Which types of cubic operator raise the lower bound

Example 1: the molecule C₃H₅FS (SMILES CC1(F)CS1), in the valence orbitals of 6-31G

The molecule C₃H₅FS (SMILES CC1(F)CS1, with its heavy atoms numbered from the left). Its nuclei are fixed at these points, in Å:
C1 −0.036 −1.021 1.444
C2 0.073 0.086 0.436
F −0.319 1.282 0.959
C4 1.159 0.156 −0.567
S −0.471 −0.218 −1.26
H6 −1.057 −1.082 1.817
H7 0.63 −0.817 2.282
H8 0.233 −1.967 0.985
H9 1.88 −0.649 −0.606
H10 1.548 1.132 −0.823
We keep 30 electrons in 25 localized RHF/6-31G valence orbitals, freeze 18 core electrons and leave out everything beyond the span of the intrinsic atomic orbitals (built on a minimal ANO-RCC basis). Filled in Hartree–Fock: 1 = σ(C1–C2), 2 = σ(C1–H6), 3 = σ(C1–H7), 4 = σ(C1–H8), 5 = σ(C2–F), 6 = σ(C2–C4), 7 = σ(C2–S), 8 = s(F), 9 = p(F), 10 = p′(F), 11 = σ(C4–S), 12 = σ(C4–H9), 13 = σ(C4–H10), 14 = s(S), 15 = p(S). Empty: 16 = σ*(C1–C2), 17 = σ*(C1–H6), 18 = σ*(C1–H7), 19 = σ*(C1–H8), 20 = σ*(C2–F), 21 = σ*(C2–C4), 22 = σ*(C2–S), 23 = σ*(C4–S), 24 = σ*(C4–H9), 25 = σ*(C4–H10).

H is the Hamiltonian in these orbitals, defined by its integrals rounded to doubles, and E₀ is its lowest singlet energy, in this finite basis and not the continuum. Energies are in millihartree, measured from the Hartree–Fock energy, rounded to −613.31570 hartree. Hartree–Fock means the solution that our iterations reach, which need not be the lowest. Bounds are proved, rounding errors included, and other numbers are only computed. The bounds are rounded outwards, and the windows between them come from the printed numbers, as do percentages. A solve can stop short of its optimum, usually by under 0.1 millihartree, so two solves of the same program can differ slightly.

A lower bound L comes from a semidefinite program that writes H − L as a sum of squares, plus terms that vanish at this electron number and spin. The P, Q and G conditions supply the squares O†O in which O is a sum of terms a_p a_q (P), of terms a†_p a†_q (Q), or of terms a†_p a_q and a constant (G). The T2′ condition supplies (C + u)†(C + u) + (C + v)(C + v)†, whose three-body parts cancel. Here C is a sum of cubic terms a†_p a_q a_r, and u and v are sums of single annihilators. We use the doublet part of T2′, in which C has spin ½ and is a sum of terms E_pq a_r, where E_pq = a†_p↑ a_q↑ + a†_p↓ a_q↓. The dual program minimizes the energy over one- and two-electron density matrices that give the vanishing terms a zero mean and no allowed square a negative one. No real state need have these relaxed density matrices. A square's mean is a quadratic form in its coefficients, so each condition says that this form's matrix has no negative eigenvalue. To write it, we normal-order the terms with respect to Hartree–Fock, and count distinct products of spin-orbital operators as orthonormal.

An upper bound comes from a trial state, for which we try two or more choices of orbitals and starting point, suggested by a rough solve with T2′, and keep the most promising. Apart from the bound, we compute the state's second-order perturbation correction, from a random sample of its terms if there are too many to sum.

A selected-CI trial state of about 1 million determinants in localized orbitals gives E₀ ≤ −244.7, and second-order perturbation theory would lower its energy by 1.0. P, Q and G give E₀ ≥ −332.6, so the window between the bounds is 87.9 wide.

The whole T2′ matrix has rows for 25³ = 15625 index triples pqr. It gives E₀ ≥ −248.2, a window of 3.5. We now build it up by type, with u and v ranging over all orbitals. We sort the orbitals into classes: n = 8–10, 14, 15 (filled, on one atom); f = 1–7, 11–13 (other filled); e = 16–25 (empty). A pattern such as e†ne stands for the terms a†_p a_q a_r with p in e, one of q and r in n and the other in e. Each round tries adding each of several patterns, and keeps the one that gains most per new triple. We stop after 11 rounds, or sooner if we have 94% of the whole matrix's gain or fewer than three candidates.

Before trying a change, we find the lowest and the fifth-lowest eigenvalue of the enlarged T2′ matrix at the present relaxed density matrices, in thousandths. A negative eigenvalue is a violation, and any above −0.05 is shown as 0.

We consider the patterns with a class for every index. A round's candidates are those that hold under 45% of all triples and would add something, counting as one any that would add the same triples. If that makes 20 or more, we cut them down to those that would add at least 10% to our triples, or at least 2% of all triples. If there are more than twelve candidates, we make a quick estimate of the lowest eigenvalue with each, and try the seven with the lowest ratio of that to (new triples)^0.6, and four others at random.

Round 1. We try 11 of the 18 candidates.
pattern | new triples | lowest eigenvalue | fifth
n†ff | 500 | 0 | 0
n†fe | 1000 | −1.2 | −0.7
n†ee | 500 | 0 | 0
f†nn | 250 | 0 | 0
f†ff | 1000 | −5.6 | −4.7
f†fe | 2000 | −12.6 | −8.6
f†ee | 1000 | −24.3 | −13.5
e†nn | 250 | 0 | 0
e†ff | 1000 | −22.9 | −12.3
e†fe | 2000 | −12.9 | −8.7
e†ee | 1000 | −5.8 | −4.4
Gains (here and below, from the unrounded bounds), largest first: f†ee 33.4, e†ff 23.4, e†fe 21.3, f†fe 20.0, f†ff 1.2, e†ee 0.43, n†fe 0.18, n†ff 0.01, n†ee 0.01, f†nn 0.01, e†nn 0.01.
We add f†ee, which makes 1000 triples and gives E₀ ≥ −299.2, a window of 54.5.

Round 2, with f†ee. We try 11 of the 17 candidates.
pattern | new triples | lowest eigenvalue | fifth
n†nn | 125 | −2.5 | −0.2
n†ne | 500 | −1.8 | −1.1
n†ff | 500 | −3.8 | −2.1
n†ee | 500 | −7.6 | −3.3
f†ne | 1000 | −2.3 | −1.6
f†ff | 1000 | −10.5 | −6.8
f†fe | 2000 | −10.2 | −8.0
e†nn | 250 | 0 | 0
e†ff | 1000 | −5.0 | −1.6
e†fe | 2000 | −14.2 | −10.3
e†ee | 1000 | −7.2 | −4.9
Gains, largest first: e†fe 18.8, f†fe 10.2, n†ee 8.6, f†ff 5.1, e†ff 4.4, e†ee 4.4, n†ff 2.5, n†ne 1.2, n†nn 1.0, f†ne 0.76, e†nn 0.01.
We add n†ee, which makes 1500 triples and gives E₀ ≥ −290.6, a window of 45.9.

Round 3, with f†ee and n†ee. We try 11 of the 16 candidates.
pattern | new triples | lowest eigenvalue | fifth
n†nf | 500 | −2.8 | −1.2
n†ff | 500 | −2.0 | −1.6
n†fe | 1000 | −2.4 | −1.8
f†ne | 1000 | −2.3 | −1.7
f†ff | 1000 | −11.1 | −7.5
f†fe | 2000 | −11.1 | −8.8
e†nn | 250 | 0 | 0
e†ne | 1000 | −2.4 | −1.8
e†ff | 1000 | −4.6 | −1.5
e†fe | 2000 | −14.8 | −11.1
e†ee | 1000 | −7.7 | −5.7
Gains, largest first: e†fe 17.2, f†fe 10.6, e†ee 5.5, f†ff 5.2, e†ff 4.4, n†fe 1.5, e†ne 1.1, n†nf 1.0, f†ne 0.97, n†ff 0.75, e†nn 0.02.
We add e†fe, which makes 3500 triples and gives E₀ ≥ −273.3, a window of 28.6.

Round 4, with f†ee, n†ee and e†fe. We try 11 of the 15 candidates.
pattern | new triples | lowest eigenvalue | fifth
n†nf | 500 | −1.8 | −0.8
n†ff | 500 | −1.3 | −0.7
n†fe | 1000 | −1.6 | −1.1
f†nf | 1000 | −1.6 | −0.6
f†ne | 1000 | −1.3 | −0.9
f†ff | 1000 | −3.5 | −2.2
f†fe | 2000 | −4.5 | −3.6
e†nn | 250 | 0 | 0
e†ne | 1000 | −1.9 | −0.6
e†ff | 1000 | −6.1 | −3.4
e†ee | 1000 | −3.5 | −2.1
Gains, largest first: f†fe 7.1, e†ff 4.5, e†ee 4.1, f†ff 2.9, n†fe 1.5, e†ne 1.4, f†nf 1.1, n†nf 0.96, f†ne 0.95, n†ff 0.67, e†nn 0.02.
We add e†ff, which makes 4500 triples and gives E₀ ≥ −268.9, a window of 24.2.

Round 5, with f†ee, n†ee, e†fe and e†ff. We try 11 of the 14 candidates.
pattern | new triples | lowest eigenvalue | fifth
n†nn | 125 | −0.5 | −0.2
n†ne | 500 | −3.6 | −1.0
n†ff | 500 | −1.2 | −0.7
f†nn | 250 | −0.2 | −0.1
f†ne | 1000 | −3.2 | −1.1
f†ff | 1000 | −3.1 | −2.2
f†fe | 2000 | −3.9 | −2.9
e†nn | 250 | −2.0 | −0.1
e†nf | 1000 | −4.1 | −1.3
e†ne | 1000 | −1.5 | −1.1
e†ee | 1000 | −3.0 | −1.9
Gains, largest first: f†fe 6.8, f†ff 4.6, e†nf 3.6, f†ne 3.5, n†ne 3.4, e†ee 3.4, e†ne 1.4, n†ff 0.71, e†nn 0.47, n†nn 0.35, f†nn 0.25.
We add n†ne, which makes 5000 triples and gives E₀ ≥ −265.4, a window of 20.7.

Round 6, with f†ee, n†ee, e†fe, e†ff and n†ne. We try 11 of the 13 candidates.
pattern | new triples | lowest eigenvalue | fifth
n†nn | 125 | −0.7 | −0.1
n†nf | 500 | −0.8 | −0.3
n†ff | 500 | −1.0 | −0.5
n†fe | 1000 | −1.0 | −0.7
f†nn | 250 | −0.2 | −0.1
f†nf | 1000 | −0.6 | −0.4
f†ne | 1000 | −1.0 | −0.7
f†ff | 1000 | −3.1 | −2.2
f†fe | 2000 | −4.0 | −2.8
e†nf | 1000 | −1.5 | −0.9
e†ee | 1000 | −2.1 | −1.2
Gains, largest first: f†fe 7.2, f†ff 5.6, e†nf 2.7, e†ee 2.3, f†ne 2.0, n†fe 1.4, f†nf 0.83, n†ff 0.75, n†nf 0.64, n†nn 0.21, f†nn 0.18.
We add f†ff, which makes 6000 triples and gives E₀ ≥ −259.9, a window of 15.2.

Round 7, with f†ee, n†ee, e†fe, e†ff, n†ne and f†ff.
pattern | new triples | lowest eigenvalue | fifth
n†nn | 125 | −0.6 | −0.1
n†nf | 500 | −0.5 | −0.3
n†ff | 500 | −0.5 | −0.3
n†fe | 1000 | −1.1 | −0.7
f†nn | 250 | −0.2 | 0
f†nf | 1000 | −0.5 | −0.3
f†ne | 1000 | −0.9 | −0.6
f†fe | 2000 | −2.1 | −1.3
e†nn | 250 | −0.4 | 0
e†nf | 1000 | −1.4 | −0.8
e†ne | 1000 | −0.4 | −0.2
e†ee | 1000 | −1.3 | −0.8
Gains, largest first: f†fe 4.1, e†nf 3.8, f†ne 2.3, n†fe 1.7, e†ee 1.7, f†nf 0.85, e†ne 0.72, n†nf 0.69, n†ff 0.35, e†nn 0.26, n†nn 0.23, f†nn 0.19.
We add e†nf, which makes 7000 triples and gives E₀ ≥ −256.1, a window of 11.4.

Round 8, with f†ee, n†ee, e†fe, e†ff, n†ne, f†ff and e†nf.
pattern | new triples | lowest eigenvalue | fifth
n†nn | 125 | −0.2 | −0.1
n†nf | 500 | −0.4 | −0.2
n†ff | 500 | −0.5 | −0.3
n†fe | 1000 | −0.9 | −0.5
f†nn | 250 | −0.4 | −0.1
f†nf | 1000 | −0.5 | −0.3
f†ne | 1000 | −0.8 | −0.5
f†fe | 2000 | −1.7 | −0.8
e†nn | 250 | −1.1 | −0.1
e†ne | 1000 | −0.4 | −0.2
e†ee | 1000 | −1.7 | −0.9
Gains, largest first: f†fe 2.9, e†ee 1.3, n†fe 1.2, f†ne 0.92, e†nn 0.86, f†nf 0.79, n†nf 0.58, e†ne 0.54, n†ff 0.28, f†nn 0.23, n†nn 0.21.
We add e†nn, which makes 7250 triples and gives E₀ ≥ −255.2, a window of 10.5.

Round 9, with f†ee, n†ee, e†fe, e†ff, n†ne, f†ff, e†nf and e†nn.
pattern | new triples | lowest eigenvalue | fifth
n†nn | 125 | −0.2 | −0.1
n†nf | 500 | −0.5 | −0.2
n†ff | 500 | −0.5 | −0.4
n†fe | 1000 | −0.9 | −0.4
f†nn | 250 | −0.3 | 0
f†nf | 1000 | −0.6 | −0.4
f†ne | 1000 | −0.8 | −0.5
f†fe | 2000 | −1.8 | −0.7
e†ne | 1000 | −0.5 | −0.2
e†ee | 1000 | −2.2 | −1.0
Gains, largest first: f†fe 2.8, e†ee 1.2, n†fe 1.0, f†nf 0.91, n†nf 0.75, f†ne 0.69, e†ne 0.60, n†ff 0.35, f†nn 0.23, n†nn 0.16.
We add n†nf, which makes 7750 triples and gives E₀ ≥ −254.4, a window of 9.7.

Round 10, with f†ee, n†ee, e†fe, e†ff, n†ne, f†ff, e†nf, e†nn and n†nf.
pattern | new triples | lowest eigenvalue | fifth
n†nn | 125 | −0.2 | 0
n†ff | 500 | −0.5 | −0.4
n†fe | 1000 | −0.9 | −0.4
f†nn | 250 | −0.3 | 0
f†nf | 1000 | −0.5 | −0.4
f†ne | 1000 | −0.8 | −0.5
f†fe | 2000 | −1.6 | −0.7
e†ne | 1000 | −0.5 | −0.2
e†ee | 1000 | −2.3 | −0.9
Gains, largest first: f†fe 2.5, e†ee 1.1, n†fe 0.94, f†nf 0.81, f†ne 0.61, e†ne 0.57, n†ff 0.27, f†nn 0.21, n†nn 0.15.
We add f†fe, which makes 9750 triples and gives E₀ ≥ −251.9, a window of 7.2.

So 62% of the triples gain 80.7 of the possible 84.4, or 96%.

Example 2: vinyl fluoride with its C2–H6 bond stretched to 2.25 Å, in the valence orbitals of 6-31G

The definitions and methods carry over from above, with every symbol now referring to this example.

Vinyl fluoride (C₂H₃F, SMILES C=CF, with its heavy atoms numbered from the left), with its C2–H6 bond stretched from 1.08 to 2.25 Å. Its nuclei are fixed at these points, in Å:
C1 0.243 −1.18 0
C2 −0.386 −0.026 0
F 0.273 1.143 0
H4 −0.307 −2.101 0
H5 1.317 −1.233 0
H6 −2.615 0.283 0
We keep 18 electrons in 15 localized RHF/6-31G valence orbitals, freeze 6 core electrons and leave out everything beyond the span of the intrinsic atomic orbitals (built on a minimal ANO-RCC basis). Filled in Hartree–Fock: 1 = σ(C1–C2), 2 = πz(C1–C2), 3 = σ(C1–H4), 4 = σ(C1–H5), 5 = σ(C2–F), 6 = σ(C2–H6), 7 = s(F), 8 = pz(F), 9 = p(F). Empty: 10 = σ*(C1–C2), 11 = πz*(C1–C2), 12 = σ*(C1–H4), 13 = σ*(C1–H5), 14 = σ*(C2–F), 15 = σ*(C2–H6).

Energies are in millihartree, measured from the Hartree–Fock energy, rounded to −176.61599 hartree.

A selected-CI trial state of about 500,000 determinants in localized orbitals gives E₀ ≤ −220.7, and second-order perturbation theory would lower its energy by 0.03. P, Q and G give E₀ ≥ −271.2, so the window between the bounds is 50.5 wide.

The whole T2′ matrix has rows for 15³ = 3375 index triples pqr. It gives E₀ ≥ −222.7, a window of 2.0. We now build it up by type, with u and v ranging over all orbitals. We sort the orbitals into classes: b = 3, 4, 6 (filled bonds to H); B = 12, 13, 15 (empty antibonds to H); f = 1, 2, 5, 7–9 (other filled); e = 10, 11, 14 (other empty). A pattern such as e†be stands for the terms a†_p a_q a_r with p in e, one of q and r in b and the other in e, and ∗ is any orbital.

We consider the patterns with at most one ∗.

Round 1. We try 11 of the 66 candidates.
pattern | new triples | lowest eigenvalue | fifth
b†bb | 27 | −1.3 | 0
b†bB | 54 | −3.0 | −1.0
b†be | 54 | −3.4 | 0
b†Be | 54 | 0 | 0
b†e∗ | 243 | −4.8 | −2.0
B†bB | 54 | −3.2 | −0.6
B†bf | 108 | 0 | 0
B†be | 54 | 0 | 0
f†Bf | 216 | −0.3 | 0
e†bB | 54 | −3.5 | −1.0
∗†ee | 135 | −3.7 | 0
Gains (here and below, from the unrounded bounds), largest first: ∗†ee 0.52, b†e∗ 0.49, B†bB 0.36, b†bB 0.33, e†bB 0.25, b†be 0.11, b†bb 0.00, b†Be 0.00, B†bf 0.00, B†be 0.00, f†Bf 0.00.
We add B†bB, which makes 54 triples and gives E₀ ≥ −270.8, a window of 50.1.

Round 2, with B†bB. We try 11 of the 65 candidates.
pattern | new triples | lowest eigenvalue | fifth
b†bb | 27 | −3.4 | −0.5
b†bf | 108 | −2.1 | −0.4
b†be | 54 | −3.3 | −0.3
b†BB | 27 | −3.0 | −0.4
b†ee | 27 | −3.2 | 0
B†e∗ | 243 | −4.1 | −1.7
e†bB | 54 | −3.3 | −2.2
e†bf | 108 | −0.1 | 0
e†be | 54 | −2.9 | 0
∗†ff | 540 | −6.1 | −0.6
∗†ee | 135 | −6.7 | −0.1
Gains, largest first: ∗†ee 2.8, ∗†ff 1.7, B†e∗ 1.6, e†bB 0.84, b†ee 0.71, b†BB 0.43, b†bb 0.31, e†be 0.28, b†bf 0.21, b†be 0.15, e†bf 0.01.
We add b†ee, which makes 81 triples and gives E₀ ≥ −270.1, a window of 49.4.

Round 3, with B†bB and b†ee. We try 11 of the 64 candidates.
pattern | new triples | lowest eigenvalue | fifth
b†bb | 27 | −3.0 | −0.7
b†b∗ | 243 | −4.5 | −3.1
b†BB | 27 | −3.2 | −0.4
b†Be | 54 | −3.5 | −0.1
b†ff | 108 | −0.7 | 0
B†f∗ | 432 | −3.9 | −2.4
f†ee | 54 | −4.8 | 0
e†bB | 54 | −3.3 | −2.4
∗†bb | 135 | −3.4 | −1.6
∗†Be | 270 | −8.6 | −2.1
∗†ee | 108 | −5.9 | −0.1
Gains, largest first: ∗†Be 4.7, ∗†ee 2.1, f†ee 1.6, b†b∗ 1.5, b†Be 1.5, B†f∗ 1.4, e†bB 1.2, b†BB 0.65, ∗†bb 0.64, b†bb 0.33, b†ff 0.13.
We add f†ee, which makes 135 triples and gives E₀ ≥ −268.5, a window of 47.8.

Round 4, with B†bB, b†ee and f†ee. We try 11 of the 63 candidates.
pattern | new triples | lowest eigenvalue | fifth
b†bb | 27 | −2.4 | −0.6
b†BB | 27 | −3.4 | −0.7
b†Be | 54 | −4.9 | −1.9
B†ee | 27 | −1.8 | −0.1
f†be | 108 | −1.1 | −0.1
f†BB | 54 | −2.6 | −0.3
f†Be | 108 | −7.7 | −2.0
e†be | 54 | −3.6 | −0.5
e†Be | 54 | −0.8 | −0.2
∗†BB | 135 | −7.2 | −2.2
∗†Be | 270 | −11.1 | −5.3
Gains, largest first: ∗†Be 8.8, f†Be 3.9, b†Be 2.8, ∗†BB 2.2, b†BB 1.0, f†BB 0.64, e†be 0.59, b†bb 0.40, B†ee 0.37, f†be 0.31, e†Be 0.20.
We add b†Be, which makes 189 triples and gives E₀ ≥ −265.7, a window of 45.0.

Round 5, with B†bB, b†ee, f†ee and b†Be. We try 11 of the 62 candidates.
pattern | new triples | lowest eigenvalue | fifth
b†bb | 27 | −2.8 | −0.7
b†be | 54 | −2.0 | −0.5
b†BB | 27 | −3.1 | −0.7
B†Bf | 108 | −6.0 | −1.9
f†bf | 216 | −3.3 | −1.4
f†Be | 108 | −8.1 | −2.2
f†e∗ | 432 | −10.6 | −4.1
e†bB | 54 | −4.0 | −2.3
e†Be | 54 | −0.8 | −0.3
∗†BB | 135 | −7.9 | −1.9
∗†Be | 216 | −9.2 | −2.8
Gains, largest first: f†e∗ 9.1, ∗†Be 6.0, f†Be 5.0, ∗†BB 3.1, B†Bf 1.8, f†bf 1.6, b†BB 1.5, e†bB 1.2, b†bb 0.48, b†be 0.36, e†Be 0.29.
We add b†BB, which makes 216 triples and gives E₀ ≥ −264.2, a window of 43.5.

Round 6, with B†bB, b†ee, f†ee, b†Be and b†BB. We try 11 of the 61 candidates.
pattern | new triples | lowest eigenvalue | fifth
b†bb | 27 | −2.9 | −0.7
b†b∗ | 243 | −6.4 | −3.5
f†bB | 108 | −1.3 | −0.5
f†BB | 54 | −4.2 | −0.2
f†Be | 108 | −12.1 | −2.7
f†B∗ | 486 | −15.2 | −5.0
f†e∗ | 432 | −14.1 | −4.9
e†be | 54 | −5.3 | −1.1
e†B∗ | 243 | −4.7 | −3.1
e†ee | 27 | −0.8 | −0.1
∗†Be | 216 | −13.1 | −3.8
Gains, largest first: f†e∗ 10.3, f†B∗ 9.6, ∗†Be 7.2, f†Be 6.0, e†B∗ 4.6, b†b∗ 2.7, f†BB 1.1, e†be 0.73, b†bb 0.36, f†bB 0.23, e†ee 0.22.
We add f†Be, which makes 324 triples and gives E₀ ≥ −258.2, a window of 37.5.

Round 7, with B†bB, b†ee, f†ee, b†Be, b†BB and f†Be. We try 11 of the 53 candidates.
pattern | new triples | lowest eigenvalue | fifth
b†be | 54 | −1.7 | −0.5
B†be | 54 | −1.7 | −0.7
B†Bf | 108 | −7.7 | −1.7
B†B∗ | 189 | −8.2 | −2.5
f†bb | 54 | −5.0 | −0.4
f†be | 108 | −3.5 | −0.6
f†BB | 54 | −6.3 | −0.3
e†be | 54 | −6.0 | −0.7
e†e∗ | 243 | −9.6 | −4.2
∗†BB | 108 | −7.5 | −1.2
∗†ee | 54 | −3.9 | −0.4
Gains, largest first: e†e∗ 4.5, B†B∗ 2.9, ∗†BB 2.7, f†BB 2.0, B†Bf 1.7, f†be 1.4, ∗†ee 1.3, f†bb 0.84, e†be 0.76, B†be 0.75, b†be 0.55.
We add f†BB, which makes 378 triples and gives E₀ ≥ −256.2, a window of 35.5.

Round 8, with B†bB, b†ee, f†ee, b†Be, b†BB, f†Be and f†BB. We try 11 of the 52 candidates.
pattern | new triples | lowest eigenvalue | fifth
b†bB | 54 | −2.1 | −0.9
B†Bf | 108 | −7.7 | −2.1
B†B∗ | 189 | −8.3 | −2.5
f†f∗ | 864 | −12.0 | −4.9
e†bB | 54 | −3.9 | −2.1
e†bf | 108 | −0.4 | 0
e†be | 54 | −6.4 | −0.8
e†fe | 108 | −4.9 | −2.8
e†e∗ | 243 | −9.9 | −4.5
∗†Bf | 540 | −10.2 | −3.4
∗†ee | 54 | −4.0 | −0.4
Gains, largest first: f†f∗ 6.6, e†e∗ 4.7, ∗†Bf 3.8, B†B∗ 2.6, e†fe 2.3, e†bB 1.4, B†Bf 1.4, ∗†ee 1.4, b†bB 0.84, e†be 0.83, e†bf 0.09.
We add e†bB, which makes 432 triples and gives E₀ ≥ −254.8, a window of 34.1.

Round 9, with B†bB, b†ee, f†ee, b†Be, b†BB, f†Be, f†BB and e†bB. We try 11 of the 51 candidates.
pattern | new triples | lowest eigenvalue | fifth
B†be | 54 | −1.1 | −0.5
B†Bf | 108 | −6.8 | −1.7
B†B∗ | 189 | −7.4 | −2.4
B†ff | 108 | −0.1 | 0
e†be | 54 | −7.7 | −0.9
e†b∗ | 189 | −8.3 | −1.0
e†fe | 108 | −5.2 | −3.0
e†e∗ | 243 | −10.8 | −5.0
∗†be | 270 | −9.2 | −3.6
∗†fe | 540 | −7.9 | −5.6
∗†ee | 54 | −4.0 | −0.3
Gains, largest first: ∗†fe 6.9, e†e∗ 5.4, ∗†be 3.8, B†B∗ 2.6, e†fe 2.6, ∗†ee 1.4, e†b∗ 1.4, B†Bf 1.3, e†be 1.2, B†be 0.64, B†ff 0.05.
We add ∗†ee, which makes 486 triples and gives E₀ ≥ −253.4, a window of 32.7.

Round 10, with B†bB, b†ee, f†ee, b†Be, b†BB, f†Be, f†BB, e†bB and ∗†ee. We try 11 of the 50 candidates.
pattern | new triples | lowest eigenvalue | fifth
b†bf | 108 | −4.4 | −0.6
b†fe | 108 | −4.7 | −1.2
B†Bf | 108 | −6.8 | −1.8
B†B∗ | 189 | −7.3 | −2.3
f†bB | 108 | −1.9 | −1.2
e†be | 54 | −7.8 | −0.9
e†b∗ | 189 | −8.4 | −1.1
e†Bf | 108 | −2.2 | −0.8
e†fe | 108 | −4.6 | −2.8
e†e∗ | 216 | −10.5 | −4.3
∗†be | 270 | −9.2 | −3.7
Gains, largest first: e†e∗ 4.8, ∗†be 3.7, B†B∗ 2.8, e†fe 2.3, B†Bf 1.5, e†b∗ 1.4, e†be 1.2, e†Bf 1.2, b†fe 1.1, b†bf 1.0, f†bB 0.74.
We add e†e∗, which makes 702 triples and gives E₀ ≥ −248.6, a window of 27.9.

Round 11, with B†bB, b†ee, f†ee, b†Be, b†BB, f†Be, f†BB, e†bB, ∗†ee and e†e∗. We try 11 of the 39 candidates.
pattern | new triples | lowest eigenvalue | fifth
b†fe | 108 | −4.0 | −1.0
B†Bf | 108 | −5.5 | −1.2
B†B∗ | 189 | −6.2 | −2.1
B†fe | 108 | −3.5 | −0.5
f†be | 108 | −4.2 | −1.1
f†f∗ | 864 | −10.0 | −5.0
f†e∗ | 324 | −8.2 | −3.3
e†B∗ | 135 | −2.1 | −1.2
∗†bb | 135 | −4.2 | −2.2
∗†Bf | 540 | −6.7 | −2.9
∗†fe | 432 | −8.1 | −3.7
Gains, largest first: f†f∗ 7.8, f†e∗ 5.7, ∗†fe 5.5, ∗†Bf 5.0, B†B∗ 2.8, ∗†bb 2.1, e†B∗ 1.9, f†be 1.6, B†Bf 1.4, b†fe 0.92, B†fe 0.84.
We add f†e∗, which makes 1026 triples and gives E₀ ≥ −242.9, a window of 22.2.

So 30% of the triples gain 28.3 of the possible 48.5, or 58%.

Example 3: 1,2-difluoroethane with its C3–F4 bond stretched to 2.15 Å, in the valence orbitals of 6-31G

The definitions and methods carry over from above, with every symbol now referring to this example.

1,2-difluoroethane (C₂H₄F₂, SMILES FCCF, with its heavy atoms numbered from the left), with its C3–F4 bond stretched from 1.37 to 2.15 Å. Its nuclei are fixed at these points, in Å:
F1 0.231 −1.949 0
C2 −0.418 −0.744 0
C3 0.614 0.379 0
F4 −0.405 2.272 0
H5 −1.043 −0.704 0.898
H6 −1.043 −0.704 −0.898
H7 1.239 0.34 0.898
H8 1.239 0.34 −0.898
We keep 26 electrons in 20 localized RHF/6-31G valence orbitals, freeze 8 core electrons and leave out everything beyond the span of the intrinsic atomic orbitals (built on a minimal ANO-RCC basis). Filled in Hartree–Fock: 1 = s(F1), 2 = p(F1), 3 = pz(F1), 4 = σ(F1–C2), 5 = σ(C2–C3), 6 = σ(C2–H5), 7 = σ(C2–H6), 8 = σ(C3–F4), 9 = σ(C3–H7), 10 = σ(C3–H8), 11 = s(F4), 12 = p(F4), 13 = pz(F4). Empty: 14 = σ*(F1–C2), 15 = σ*(C2–C3), 16 = σ*(C2–H5), 17 = σ*(C2–H6), 18 = σ*(C3–F4), 19 = σ*(C3–H7), 20 = σ*(C3–H8).

Energies are in millihartree, measured from the Hartree–Fock energy, rounded to −276.71154 hartree.

A selected-CI trial state of about 500,000 determinants in localized orbitals gives E₀ ≤ −193.8, and second-order perturbation theory would lower its energy by 0.19. P, Q and G give E₀ ≥ −249.8, so the window between the bounds is 56.0 wide.

The whole T2′ matrix has rows for 20³ = 8000 index triples pqr. It gives E₀ ≥ −195.4, a window of 1.6. We now build it up by type, with u and v ranging over all orbitals. We sort the orbitals into classes: c = 8, 18 (most correlated, with an occupation in the trial state more than 0.1 from Hartree–Fock's); f = 1–7, 9–13 (other filled); e = 14–17, 19, 20 (other empty). A pattern such as e†ce stands for the terms a†_p a_q a_r with p in e, one of q and r in c and the other in e.

We consider the patterns with a class for every index.

Round 1. We try 11 of the 18 candidates.
pattern | new triples | lowest eigenvalue | fifth
c†ff | 288 | 0 | 0
c†fe | 288 | −4.1 | −2.5
f†cf | 576 | −3.3 | −1.0
f†fe | 1728 | −8.2 | −6.4
f†ee | 432 | −15.9 | −5.2
e†cc | 24 | 0 | 0
e†cf | 288 | 0 | 0
e†ce | 144 | −0.9 | 0
e†ff | 864 | −13.1 | −5.0
e†fe | 864 | −7.7 | −5.9
e†ee | 216 | −3.6 | −2.1
Gains (here and below, from the unrounded bounds), largest first: e†ff 10.0, f†fe 9.4, f†ee 8.1, e†fe 7.2, c†fe 0.49, f†cf 0.18, e†ee 0.10, c†ff 0.00, e†cc 0.00, e†cf 0.00, e†ce 0.00.
We add f†ee, which makes 432 triples and gives E₀ ≥ −241.8, a window of 48.0.

Round 2, with f†ee. We try 11 of the 17 candidates.
pattern | new triples | lowest eigenvalue | fifth
c†cc | 8 | −1.2 | 0
c†ce | 48 | −4.8 | −1.2
c†fe | 288 | −6.1 | −3.3
c†ee | 72 | −3.7 | −0.9
f†cc | 48 | −5.6 | −0.2
f†cf | 576 | −4.6 | −2.6
f†ce | 288 | −9.7 | −3.3
e†cf | 288 | −0.8 | −0.2
e†ce | 144 | −2.7 | −1.6
e†fe | 864 | −11.0 | −9.0
e†ee | 216 | −3.5 | −2.1
Gains, largest first: e†fe 10.8, f†ce 3.5, c†ce 2.4, c†fe 2.2, c†ee 1.7, f†cc 1.4, f†cf 1.4, e†ce 0.98, e†ee 0.95, e†cf 0.41, c†cc 0.13.
We add c†ce, which makes 480 triples and gives E₀ ≥ −239.4, a window of 45.6.

Round 3, with f†ee and c†ce. We try 11 of the 16 candidates.
pattern | new triples | lowest eigenvalue | fifth
c†cc | 8 | −4.8 | 0
c†cf | 96 | −3.3 | −1.5
c†fe | 288 | −6.9 | −3.4
c†ee | 72 | −3.9 | −1.0
f†cc | 48 | −6.3 | −0.2
f†ce | 288 | −10.9 | −3.1
f†ff | 1728 | −9.2 | −5.8
f†fe | 1728 | −6.8 | −5.6
e†ce | 144 | −2.7 | −1.9
e†ff | 864 | −6.3 | −1.6
e†fe | 864 | −11.9 | −8.8
Gains, largest first: e†fe 10.8, f†fe 7.8, f†ff 6.2, f†ce 4.8, e†ff 4.4, f†cc 2.3, c†ee 2.3, c†fe 2.1, c†cf 1.6, e†ce 0.56, c†cc 0.23.
We add f†cc, which makes 528 triples and gives E₀ ≥ −237.0, a window of 43.2.

Round 4, with f†ee, c†ce and f†cc. We try 11 of the 15 candidates.
pattern | new triples | lowest eigenvalue | fifth
c†cc | 8 | −6.4 | 0
c†cf | 96 | −3.9 | −1.6
c†ff | 288 | −0.3 | −0.1
c†fe | 288 | −6.7 | −3.4
c†ee | 72 | −4.4 | −1.0
f†ce | 288 | −13.5 | −3.2
e†cc | 24 | −1.8 | −0.1
e†cf | 288 | −2.6 | −0.4
e†ce | 144 | −2.7 | −1.7
e†fe | 864 | −12.3 | −8.6
e†ee | 216 | −3.5 | −2.3
Gains, largest first: e†fe 11.5, f†ce 5.7, c†ee 2.6, c†fe 1.9, c†cf 1.4, e†ee 1.2, e†cf 0.63, e†ce 0.61, c†cc 0.53, c†ff 0.20, e†cc 0.10.
We add c†cc, which makes 536 triples and gives E₀ ≥ −236.5, a window of 42.7.

Round 5, with f†ee, c†ce, f†cc and c†cc. We try 11 of the 14 candidates.
pattern | new triples | lowest eigenvalue | fifth
c†cf | 96 | −3.6 | −1.6
c†ff | 288 | −0.4 | −0.1
c†fe | 288 | −6.6 | −3.4
c†ee | 72 | −3.8 | −0.8
f†cf | 576 | −10.2 | −3.5
f†ce | 288 | −13.8 | −4.8
f†fe | 1728 | −7.1 | −5.8
e†cc | 24 | −2.5 | −0.1
e†ce | 144 | −6.4 | −1.8
e†ff | 864 | −7.3 | −1.8
e†ee | 216 | −3.7 | −2.8
Gains, largest first: f†fe 8.4, f†ce 7.4, e†ff 5.1, c†ee 2.3, c†fe 2.1, f†cf 1.9, c†cf 1.5, e†ee 1.2, e†ce 0.84, c†ff 0.20, e†cc 0.10.
We add c†ee, which makes 608 triples and gives E₀ ≥ −234.2, a window of 40.4.

Round 6, with f†ee, c†ce, f†cc, c†cc and c†ee. We try 11 of the 13 candidates.
pattern | new triples | lowest eigenvalue | fifth
c†cf | 96 | −4.7 | −1.5
c†fe | 288 | −7.1 | −3.5
f†cf | 576 | −9.8 | −3.2
f†ce | 288 | −14.8 | −5.2
f†ff | 1728 | −9.8 | −6.7
f†fe | 1728 | −7.2 | −5.8
e†cc | 24 | −2.9 | −0.1
e†cf | 288 | −3.2 | −0.3
e†ce | 144 | −6.6 | −1.7
e†ff | 864 | −7.5 | −2.5
e†fe | 864 | −11.3 | −8.4
Gains, largest first: e†fe 11.0, f†fe 8.2, f†ce 7.6, f†ff 6.1, e†ff 5.2, c†fe 2.0, c†cf 1.9, f†cf 1.9, e†ce 0.86, e†cf 0.83, e†cc 0.11.
We add f†ce, which makes 896 triples and gives E₀ ≥ −226.6, a window of 32.8.

Round 7, with f†ee, c†ce, f†cc, c†cc, c†ee and f†ce.
pattern | new triples | lowest eigenvalue | fifth
c†cf | 96 | −3.6 | −1.5
c†ff | 288 | −0.5 | −0.1
c†fe | 288 | −7.0 | −2.8
f†cf | 576 | −11.4 | −3.5
f†ff | 1728 | −8.0 | −5.5
f†fe | 1728 | −7.3 | −5.6
e†cc | 24 | −2.3 | −0.4
e†cf | 288 | −1.3 | −0.2
e†ce | 144 | −9.5 | −2.7
e†ff | 864 | −7.1 | −2.8
e†fe | 864 | −10.3 | −7.3
e†ee | 216 | −3.8 | −2.7
Gains, largest first: e†fe 8.3, f†fe 7.6, e†ff 5.4, f†ff 3.7, f†cf 2.0, c†cf 1.7, c†fe 1.7, e†ce 1.2, e†ee 0.89, e†cf 0.41, e†cc 0.26, c†ff 0.20.
We add c†cf, which makes 992 triples and gives E₀ ≥ −224.9, a window of 31.1.

Round 8, with f†ee, c†ce, f†cc, c†cc, c†ee, f†ce and c†cf.
pattern | new triples | lowest eigenvalue | fifth
c†ff | 288 | −0.3 | −0.1
c†fe | 288 | −6.2 | −2.7
f†cf | 576 | −4.2 | −2.2
f†ff | 1728 | −6.1 | −4.7
f†fe | 1728 | −7.4 | −5.9
e†cc | 24 | −1.1 | −0.1
e†cf | 288 | −0.5 | −0.2
e†ce | 144 | −6.1 | −2.2
e†ff | 864 | −7.0 | −3.2
e†fe | 864 | −9.6 | −7.0
e†ee | 216 | −5.0 | −3.5
Gains, largest first: e†fe 9.4, f†fe 9.0, e†ff 7.7, f†ff 3.4, c†fe 1.5, e†ee 1.4, f†cf 1.3, e†ce 1.1, e†cf 0.43, c†ff 0.22, e†cc 0.21.
We add e†fe, which makes 1856 triples and gives E₀ ≥ −215.5, a window of 21.7.

Round 9, with f†ee, c†ce, f†cc, c†cc, c†ee, f†ce, c†cf and e†fe.
pattern | new triples | lowest eigenvalue | fifth
c†ff | 288 | −0.7 | −0.1
c†fe | 288 | −3.8 | −2.2
f†cf | 576 | −3.0 | −1.3
f†ff | 1728 | −2.7 | −2.0
f†fe | 1728 | −5.0 | −2.5
e†cc | 24 | −1.5 | −0.1
e†cf | 288 | −2.2 | −1.3
e†ce | 144 | −3.3 | −1.2
e†ff | 864 | −6.6 | −3.0
e†ee | 216 | −3.4 | −1.2
Gains, largest first: f†fe 6.9, e†ff 6.7, f†ff 3.8, e†cf 2.2, c†fe 1.9, e†ee 1.7, f†cf 1.5, e†ce 1.3, e†cc 0.38, c†ff 0.31.
We add e†cc, which makes 1880 triples and gives E₀ ≥ −215.2, a window of 21.4.

Round 10, with f†ee, c†ce, f†cc, c†cc, c†ee, f†ce, c†cf, e†fe and e†cc.
pattern | new triples | lowest eigenvalue | fifth
c†ff | 288 | −0.7 | −0.1
c†fe | 288 | −3.7 | −2.1
f†cf | 576 | −3.0 | −1.3
f†ff | 1728 | −2.7 | −2.1
f†fe | 1728 | −5.1 | −2.6
e†cf | 288 | −2.2 | −1.4
e†ce | 144 | −3.9 | −1.6
e†ff | 864 | −6.8 | −3.0
e†ee | 216 | −3.5 | −1.2
Gains, largest first: f†fe 7.0, e†ff 6.8, f†ff 3.9, e†cf 2.2, c†fe 1.8, e†ee 1.7, f†cf 1.6, e†ce 1.5, c†ff 0.32.
We add e†ce, which makes 2024 triples and gives E₀ ≥ −213.7, a window of 19.9.

Round 11, with f†ee, c†ce, f†cc, c†cc, c†ee, f†ce, c†cf, e†fe, e†cc and e†ce.
pattern | new triples | lowest eigenvalue | fifth
c†ff | 288 | −0.3 | −0.1
c†fe | 288 | −2.8 | −1.5
f†cf | 576 | −6.2 | −1.9
f†ff | 1728 | −2.7 | −2.0
f†fe | 1728 | −4.9 | −2.5
e†cf | 288 | −1.9 | −1.4
e†ff | 864 | −6.7 | −3.0
e†ee | 216 | −2.6 | −1.0
Gains, largest first: f†fe 6.8, e†ff 6.3, f†ff 3.8, e†cf 2.2, f†cf 2.1, c†fe 1.5, e†ee 1.4, c†ff 0.27.
We add e†cf, which makes 2312 triples and gives E₀ ≥ −211.5, a window of 17.7.

So 29% of the triples gain 38.3 of the possible 54.4, or 70%.